Proving Temple's hypothesis for ¹Σg⁺, ³Σu⁺ and ¹Σu⁺ in BeHe₂⁶⁺ (line, R = 0.6 bohr)

Two electrons move in the continuum around fixed nuclei: He(1), Be and He(2) lie on a line in that order, with spacing R, where R = 0.6. In atomic units Ĥ = h₁ + h₂ + 1/r₁₂, with h = −∇²/2 − 2/r_He(1) − 4/r_Be − 2/r_He(2). Energies omit the nuclear repulsion, 2·8/0.6 + 4/1.2 = 30. The point group is D∞h, of whose rotations about the z axis only multiples of 45° are used to sort the states. In each of the sectors ¹Σg⁺ (totally symmetric), ³Σu⁺ (transforming like z) and ¹Σu⁺, the levels are E₀ ≤ E₁ ≤ …, with each multiplet counted once. How much repulsion must a bound on E₁ keep for Temple's inequality to bound E₀?

Bounds are rounded outwards (lower ones and ρ down, upper ones up). Gaps and widths come from the printed numbers, and the gaps are rounded up.

For a normalized ψ of K symmetrized correlated Gaussians, λ = ⟨Ĥ⟩ is an upper bound and r = (Ĥ − λ)ψ is the residual. If λ < ρ ≤ E₁, then (Ĥ − E₀)(Ĥ − ρ) ≥ 0, which gives Temple's E₀ ≥ λ − ‖r‖²/(ρ − λ). Even with half its kinetic energy, h is certified to stay above −24. So with T the electrons' kinetic energy and any s > 0, Ĥ + c ≥ (T + s)/2 for c = 48 + s/2. Dividing the product by Ĥ + c discounts the residual's short wavelengths, and gives the weighted bound E₀ ≥ λ − μ(ρ + c)/(ρ − λ) for a certified μ ≥ 2⟨r|(T + s)⁻¹|r⟩. Both norms are rounded up far enough to cover the rounding of λ.

The states of h below −1.59 are counted by the eigenvalues above 1 of its Birman–Schwinger kernel. Expanding that in 1950 Sturmians, with a bound on the rest, shows that eigenvalue number 31 is at most 0.93, so there are only 30: 6×σg + 4×σu + 4×πu + 2×πg + 2×δg + δu + φu. Gaussian orbitals |i⟩ approximate those, and 3×σg + πg + 2×πu + δg + 2×σu more, marked °, allow for correlation. Bounds on their residuals prove h ≥ Σ eᵢ|i⟩⟨i| − 1.59(1 − P), where P projects on all 43. These are the main ones used below, with their radius about the centre of charge, their mean inverse distance from each kind of centre (which shows where they sit) and their e:

orbital | √⟨r²⟩ | ⟨1/r_He(1)⟩ | ⟨1/r_Be⟩ | e
1σg | 0.413 | 1.71 | 4.07 | −14.654
1σu | 0.768 | 1.98 | 1.62 | −8.338
2σg | 1.03 | 1.38 | 1.76 | −6.068
3σg | 1.3 | 1.10 | 0.97 | −4.108
2σu | 1.8 | 0.81 | 0.77 | −3.476
4σg | 2.2 | 0.63 | 0.78 | −2.891
3σu | 2.2 | 0.57 | 0.54 | −2.096
4σu | 3.2 | 0.45 | 0.45 | −1.944
6σg | 3.7 | 0.38 | 0.45 | −1.704
8σg° | 1.8 | 1.07 | 2.07 | −0.152
5σu° | 1.5 | 1.66 | 1.57 | −0.120
6σu° | 0.96 | 2.10 | 1.97 | 0.267
9σg° | 0.72 | 1.84 | 4.72 | 7.433

Without repulsion a configuration has its bare energy, the sum of its e. A state with an electron outside P is only known to lie above −14.654 − 1.59 = −16.244, a ceiling on every bound from these orbitals. Bazley's projection restores part of the repulsion: by Cauchy–Schwarz, 1/r₁₂ is at least the operator that is (Q r₁₂ Q)⁻¹ on a set Q of configurations and 0 elsewhere, so that replacement lowers every level. A bound is set either by an eigenvalue of the matrix inside Q or by something left outside. Q starts from the lowest two configurations. Each later step adds the lowest one outside if that holds the bound down, and otherwise the one that gains most at that step. The first few give a certificate: with their bare energies D on a diagonal and a rounded matrix M ≥ Q r₁₂ Q, completing squares in D + M⁻¹ − x leaves as many negative ones as there are eigenvalues below x. That is done with the exact M⁻¹ and shown rounded, without terms under 0.0005, and rounding M and x can leave it a little below the table's row for the same configurations. The conclusions use each table's last row, and not these short certificates. Each table also shows how far below λ the two bounds on E₀ fall with that ρ, rounded up.

¹Σg⁺ has 9·10/2 (σg⊗σg) + 6·7/2 (σu⊗σu) + 6·7/2 (πu⊗πu) + 3·4/2 (πg⊗πg) + 3·4/2 (δg⊗δg) + 1·2/2 (δu⊗δu) + 1·2/2 (φu⊗φu) = 101 configurations. With K = 256 (76 s), λ = −26.87066542, ‖r‖² = 1.03, s = 10, c = 53 and μ = 1.17×10⁻⁶.

added to Q | its bare energy | ρ set by | ρ | ρ − λ | Temple gap | weighted gap
nothing |  | 1σg 2σg | −20.722 | 6.14866542 | 0.168 | 0.00000615
(1σg)² | −14.654 − 14.654 = −29.308 | 1σg 2σg | −20.722 | 6.14866542 | 0.168 | 0.00000615
1σg 2σg | −14.654 − 6.068 = −20.722 | Q's matrix | −19.643 | 7.22766542 | 0.143 | 0.00000540
1σg 4σg | −14.654 − 2.891 = −17.545 | Q's matrix | −19.600 | 7.27066542 | 0.142 | 0.00000538
1σg 8σg° | −14.654 − 0.152 = −14.806 | Q's matrix | −19.572 | 7.29866542 | 0.142 | 0.00000536
1σg 9σg° | −14.654 + 7.433 = −7.221 | Q's matrix | −19.538 | 7.33266542 | 0.141 | 0.00000534
1σg 6σg | −14.654 − 1.704 = −16.358 | Q's matrix | −19.495 | 7.37566542 | 0.140 | 0.00000532
all 101 |  | Q's matrix | −19.371 | 7.49966542 | 0.138 | 0.00000525

Dropping the repulsion already gives ρ > λ. For the first three, with x = −19.602:

rows of M | rows of M⁻¹, to four decimals | diagonal of D + M⁻¹ − x
0.526  −0.175  −0.057 | 2.0419  0.3875  0.1089 | −7.6641
−0.175  1.000  −0.277 | 0.3875  1.1123  0.1607 | −0.0077
−0.057  −0.277  2.055 | 0.1089  0.1607  0.5113 | 2.5683

The quadratic form is about −7.664(v₁ − 0.051v₂ − 0.014v₃)² + 2.570(v₃ + 0.065v₂)² + 0.0012v₂². Outside Q nothing is below 1σg 3σg at −18.762, so E₁ ≥ −19.602, against the table's −19.600.

³Σu⁺ has 9·6 (σg⊗σu) + 6·3 (πu⊗πg) + 3·1 (δg⊗δu) = 75 configurations. With K = 256 (75 s), λ = −21.7091559, ‖r‖² = 0.671, s = 10, c = 53 and μ = 1.88×10⁻⁶.

added to Q | its bare energy | ρ set by | ρ | ρ − λ | Temple gap | weighted gap
nothing |  | 1σg 2σu | −18.130 | 3.5791559 | 0.188 | 0.0000184
1σg 1σu | −14.654 − 8.338 = −22.992 | 1σg 2σu | −18.130 | 3.5791559 | 0.188 | 0.0000184
1σg 2σu | −14.654 − 3.476 = −18.130 | Q's matrix | −17.533 | 4.1761559 | 0.161 | 0.0000160
1σg 4σu | −14.654 − 1.944 = −16.598 | Q's matrix | −17.513 | 4.1961559 | 0.160 | 0.0000159
1σg 5σu° | −14.654 − 0.120 = −14.774 | Q's matrix | −17.487 | 4.2221559 | 0.159 | 0.0000159
1σg 6σu° | −14.654 + 0.267 = −14.387 | Q's matrix | −17.480 | 4.2291559 | 0.159 | 0.0000158
1σu 4σg | −8.338 − 2.891 = −11.229 | Q's matrix | −17.476 | 4.2331559 | 0.159 | 0.0000158
all 75 |  | Q's matrix | −17.462 | 4.2471559 | 0.158 | 0.0000158

Dropping the repulsion already gives ρ > λ. For the first three, with x = −17.514:

rows of M | rows of M⁻¹, to four decimals | diagonal of D + M⁻¹ − x
0.889  −0.168  −0.068 | 1.1518  0.1246  0.0444 | −4.3262
−0.168  1.714  −0.451 | 0.1246  0.6207  0.0952 | 0.0047
−0.068  −0.451  3.030 | 0.0444  0.0952  0.3452 | 1.2612

The quadratic form is about −4.326(v₁ − 0.029v₂ − 0.010v₃)² + 1.262(v₃ + 0.076v₂)² + 0.0009v₂². Outside Q nothing is below 1σg 3σu at −16.750, so E₁ ≥ −17.514, against the table's −17.513.

¹Σu⁺ has 9·6 (σg⊗σu) + 6·3 (πu⊗πg) + 3·1 (δg⊗δu) = 75 configurations. With K = 256 (76 s), λ = −21.2914495, ‖r‖² = 0.716, s = 10, c = 53 and μ = 2.59×10⁻⁶.

added to Q | its bare energy | ρ set by | ρ | ρ − λ | Temple gap | weighted gap
nothing |  | 1σg 2σu | −18.130 | 3.1614495 | 0.227 | 0.0000286
1σg 1σu | −14.654 − 8.338 = −22.992 | 1σg 2σu | −18.130 | 3.1614495 | 0.227 | 0.0000286
1σg 2σu | −14.654 − 3.476 = −18.130 | Q's matrix | −17.513 | 3.7784495 | 0.190 | 0.0000244
1σg 4σu | −14.654 − 1.944 = −16.598 | Q's matrix | −17.490 | 3.8014495 | 0.189 | 0.0000242
1σg 5σu° | −14.654 − 0.120 = −14.774 | Q's matrix | −17.451 | 3.8404495 | 0.187 | 0.0000240
1σg 6σu° | −14.654 + 0.267 = −14.387 | Q's matrix | −17.438 | 3.8534495 | 0.186 | 0.0000240
1σu 2σg | −8.338 − 6.068 = −14.406 | Q's matrix | −17.435 | 3.8564495 | 0.186 | 0.0000239
all 75 |  | Q's matrix | −17.412 | 3.8794495 | 0.185 | 0.0000238

Dropping the repulsion already gives ρ > λ. For the first three, with x = −17.491:

rows of M | rows of M⁻¹, to four decimals | diagonal of D + M⁻¹ − x
0.723  −0.208  −0.090 | 1.4488  0.1967  0.0729 | −4.0522
−0.208  1.702  −0.458 | 0.1967  0.6392  0.1026 | 0.0002
−0.090  −0.458  3.026 | 0.0729  0.1026  0.3482 | 1.2412

The quadratic form is about −4.052(v₁ − 0.049v₂ − 0.018v₃)² + 1.242(v₃ + 0.085v₂)² + 0.0007v₂². Outside Q nothing is below 1σg 3σu at −16.750, so E₁ ≥ −17.491, against the table's −17.490.

Below, E₀ is enclosed by λ and the smallest gap. Separate Ritz calculations bound E₁ from above. The width of E₀'s enclosure is given relative to the ionization energy (the ion's ground energy, from a separate trial function, less this level's upper bound: −14.652 + 26.870 = 12.218 for ¹Σg⁺, −14.652 + 21.709 = 7.057 for ³Σu⁺, −14.652 + 21.291 = 6.639 for ¹Σu⁺).

sector | leading configurations of E₀ → E₁ (uncertified) | E₀ | width | E₁ | E₁ − E₀
¹Σg⁺ | (1σg)² (98%) → 1σg 2σg (95%) | [−26.87067067, −26.87066542] | 0.000043% | [−19.371, −19.287] | [7.499, 7.584]
³Σu⁺ | 1σg 1σu (over 99%) → 1σg 2σu (98%) | [−21.7091717, −21.7091559] | 0.00022% | [−17.462, −17.445] | [4.247, 4.265]
¹Σu⁺ | 1σg 1σu (98%) → 1σg 2σu (96%) | [−21.2914733, −21.2914495] | 0.00036% | [−17.412, −17.375] | [3.879, 3.917]

The second Ritz value of ψ's Gaussians, −19.276 in ¹Σg⁺, −17.419 in ³Σu⁺ and −17.346 in ¹Σu⁺, is above E₁ and would be a false ρ. The lowest triplet is ³Σu⁺, as the same methods give ³Σg⁺ ≥ −19.648, ³Πu ≥ −19.563, ³Πg ≥ −17.442 and at least −17.162 in every other sector.